Matching powers in a factorization for a sech-type well in three-dimensional hyperbolic space

(a) A particle in three-dimensional hyperbolic space of curvature −1 has H = −∇² + V with V = −(15/2) sech²r + (79/4) sech⁴r − (121/4) sech⁶r + 6 sech⁸r − 9 sech¹⁰r (ħ²/2m = 1), where r is the distance from a fixed point. E₀ is its lowest energy. Choose the factorization so as to cancel as much of V as possible. Does it give E₀ exactly?
(b) As in (a), with V = −(3/2) sech²r + (51/4) sech⁴r − (105/4) sech⁶r − 9 sech¹⁰r.
(c) As in (a), with V = (15/2) sech²r + 6 sech⁴r − 24 sech⁶r − 9 sech⁸r − 9 sech¹⁰r.

Bounds are rounded outwards (lower ones down, upper ones up). Gaps and percentages come from the rounded numbers as printed.

(a) The ground state has no node, so work among radial states. Here ∇²ψ = ψ″ + 2ψ′ coth r, with weight sinh²r. Put y = sech²r ∈ (0, 1], so that y′ = −2y tanh r, tanh²r = 1 − y and V = −15y/2 + 79y²/4 − 121y³/4 + 6y⁴ − 9y⁵.

For real W(r), integrating ‖ψ′ + Wψ‖² by parts gives H = A†A + U, with A = d/dr + W and U = V + div W − W², where div W = W′ + 2W coth r. As A†A ≥ 0, E₀ ≥ inf U, and a number lies under U if the difference can be written with no negative term. Take W = (k + by + ay²) tanh r, and cancel the coefficients in U of
  y⁵: a² − 9 = 0, take a = 3
  y⁴: −a² + 2ab + 6 = 6b − 3 = 0, so b = 1/2
  y³: −2ab + 2ak + b² + 5a − 121/4 = 6k − 18 = 0, so k = 3

With W = (3 + y/2 + 3y²) tanh r,
  div W = 6 + 3y − 9y²/2 + 15y³ and W² = 9 − 6y + 61y²/4 − 61y³/4 + 6y⁴ − 9y⁵
  U = 3y/2 − 3
  U + 3 = 3y/2 ≥ 0
so E₀ ≥ −3, though not with equality, as U isn't constant.

It pays to cancel less. For W = (11/4 + 15y²/4) tanh r,
  div W = 11/2 + 11y/4 − 15y²/2 + 75y³/4 and W² = 121/16 − 121y/16 + 165y²/8 − 165y³/8 + 225y⁴/16 − 225y⁵/16
  U = −33/16 + 45y/16 − 67y²/8 + 73y³/8 − 129y⁴/16 + 81y⁵/16
  U + 141/64 = (y − 3/4)²[(81/16)y(y − 5/108)² + 1/4 + 6409y/1152] + 213y/4096 ≥ 0
so E₀ ≥ −141/64 > −2.21.

Upper bound. The mean energy of any trial state is at least E₀. Take ψ = φ = sech⁴r, so that ψ′/φ = −4 tanh r. Averaging over the normalized φ², ⟨yⁿ⁺¹⟩/⟨yⁿ⟩ = 2(n + 3)/(2n + 9), so ⟨y⟩ = 2/3, ⟨y²⟩ = 16/33, ⟨y³⟩ = 160/429, ⟨y⁴⟩ = 128/429 and ⟨y⁵⟩ = 1792/7293. Then
  kinetic = ⟨16 − 16y⟩ = 16 − 32/3 = 16/3
  potential = ⟨−15y/2 + 79y²/4 − 121y³/4 + 6y⁴ − 9y⁵⟩ = −5 + 316/33 − 440/39 + 256/143 − 5376/2431 = −17327/2431
and E₀ ≤ 16/3 − 17327/2431 = −13085/7293 < −1.79.

So −2.21 ≤ E₀ ≤ −1.79, a gap of 14% of the binding energy (2.99 below the continuum at 1). Numerically (uncertified) E₀ ≈ −1.987. On the same scale the lower bounds −3.00 and −2.21 miss it by 34% and 7.5%, and the upper by 6.6%.

(b) Put y = sech²r ∈ (0, 1], so that y′ = −2y tanh r, tanh²r = 1 − y and V = −3y/2 + 51y²/4 − 105y³/4 − 9y⁵.

Take W = (k + by + ay²) tanh r, and cancel the coefficients in U of
  y⁵: a² − 9 = 0, take a = 3
  y⁴: 2ab − a² = 6b − 9 = 0, so b = 3/2
  y³: −2ab + 2ak + b² + 5a − 105/4 = 6k − 18 = 0, so k = 3

With W = (3 + 3y/2 + 3y²) tanh r,
  div W = 6 + 3y − 3y²/2 + 15y³ and W² = 9 + 45y²/4 − 45y³/4 − 9y⁵
  U = 3y/2 − 3
  U + 3 = 3y/2 ≥ 0
so E₀ ≥ −3, though not with equality, as U isn't constant.

It pays to cancel less. For W = (29y/4) tanh r,
  div W = 87y²/4 and W² = 841y²/16 − 841y³/16
  U = −3y/2 − 289y²/16 + 421y³/16 − 9y⁵
  U + 5/2 = 5/2 − 3y/2 − 289y²/16 + 421y³/16 − 9y⁵ = (y − 5/8)²[(1 − y)(287/64 + 81y/4 + 9y²) + 199/128] + (1155/8192 − 449y/4096) ≥ 0
so E₀ ≥ −5/2 = −2.5.

Upper bound. Take ψ = φ = (sech r)^(9/2), so that ψ′/φ = −(9/2) tanh r. Averaging over the normalized φ², ⟨yⁿ⁺¹⟩/⟨yⁿ⟩ = (2n + 7)/(2(n + 5)), so ⟨y⟩ = 7/10, ⟨y²⟩ = 21/40, ⟨y³⟩ = 33/80 and ⟨y⁵⟩ = 143/512. Then
  kinetic = ⟨81/4 − 81y/4⟩ = 81/4 − 567/40 = 243/40
  potential = ⟨−3y/2 + 51y²/4 − 105y³/4 − 9y⁵⟩ = −21/20 + 1071/160 − 693/64 − 1287/512 = −19707/2560
and E₀ ≤ 243/40 − 19707/2560 = −831/512 < −1.62.

So −2.50 ≤ E₀ ≤ −1.62, a gap of 30% of the binding energy (2.92 below the continuum at 1). Numerically (uncertified) E₀ ≈ −1.918. On the same scale the lower bounds −3.00 and −2.50 miss it by 37% and 20%, and the upper by 10%.

(c) Put y = sech²r ∈ (0, 1], so that y′ = −2y tanh r, tanh²r = 1 − y and V = 15y/2 + 6y² − 24y³ − 9y⁴ − 9y⁵.

Take W = (k + by + ay²) tanh r, and cancel the coefficients in U of
  y⁵: a² − 9 = 0, take a = 3
  y⁴: −a² + 2ab − 9 = 6b − 18 = 0, so b = 3
  y³: −2ab + 2ak + b² + 5a − 24 = 6k − 18 = 0, so k = 3

With W = (3 + 3y + 3y²) tanh r,
  div W = 6 + 3y + 3y² + 15y³ and W² = 9 + 9y + 9y² − 9y³ − 9y⁴ − 9y⁵
  U = 3y/2 − 3
  U + 3 = 3y/2 ≥ 0
so E₀ ≥ −3, though not with equality, as U isn't constant.

It pays to cancel less. For W = (35y/4) tanh r,
  div W = 105y²/4 and W² = 1225y²/16 − 1225y³/16
  U = 15y/2 − 709y²/16 + 841y³/16 − 9y⁴ − 9y⁵
  U + 9/4 = (1 − y)[y(y − 2/3)²(30 + 9y) + (23/16)(y − 86/69)² + 7/414] ≥ 0
so E₀ ≥ −9/4 = −2.25.

Upper bound. Take ψ = φ = sech⁶r, so that ψ′/φ = −6 tanh r. Averaging over the normalized φ², ⟨yⁿ⁺¹⟩/⟨yⁿ⟩ = 2(n + 5)/(2n + 13), so ⟨y⟩ = 10/13, ⟨y²⟩ = 8/13, ⟨y³⟩ = 112/221, ⟨y⁴⟩ = 1792/4199 and ⟨y⁵⟩ = 1536/4199. Then
  kinetic = ⟨36 − 36y⟩ = 36 − 360/13 = 108/13
  potential = ⟨15y/2 + 6y² − 24y³ − 9y⁴ − 9y⁵⟩ = 75/13 + 48/13 − 2688/221 − 16128/4199 − 13824/4199 = −41295/4199
and E₀ ≤ 108/13 − 41295/4199 = −6411/4199 < −1.52.

So −2.25 ≤ E₀ ≤ −1.52, a gap of 26% of the binding energy (2.84 below the continuum at 1). Numerically (uncertified) E₀ ≈ −1.837. On the same scale the lower bounds −3.00 and −2.25 miss it by 41% and 15%, and the upper by 11%.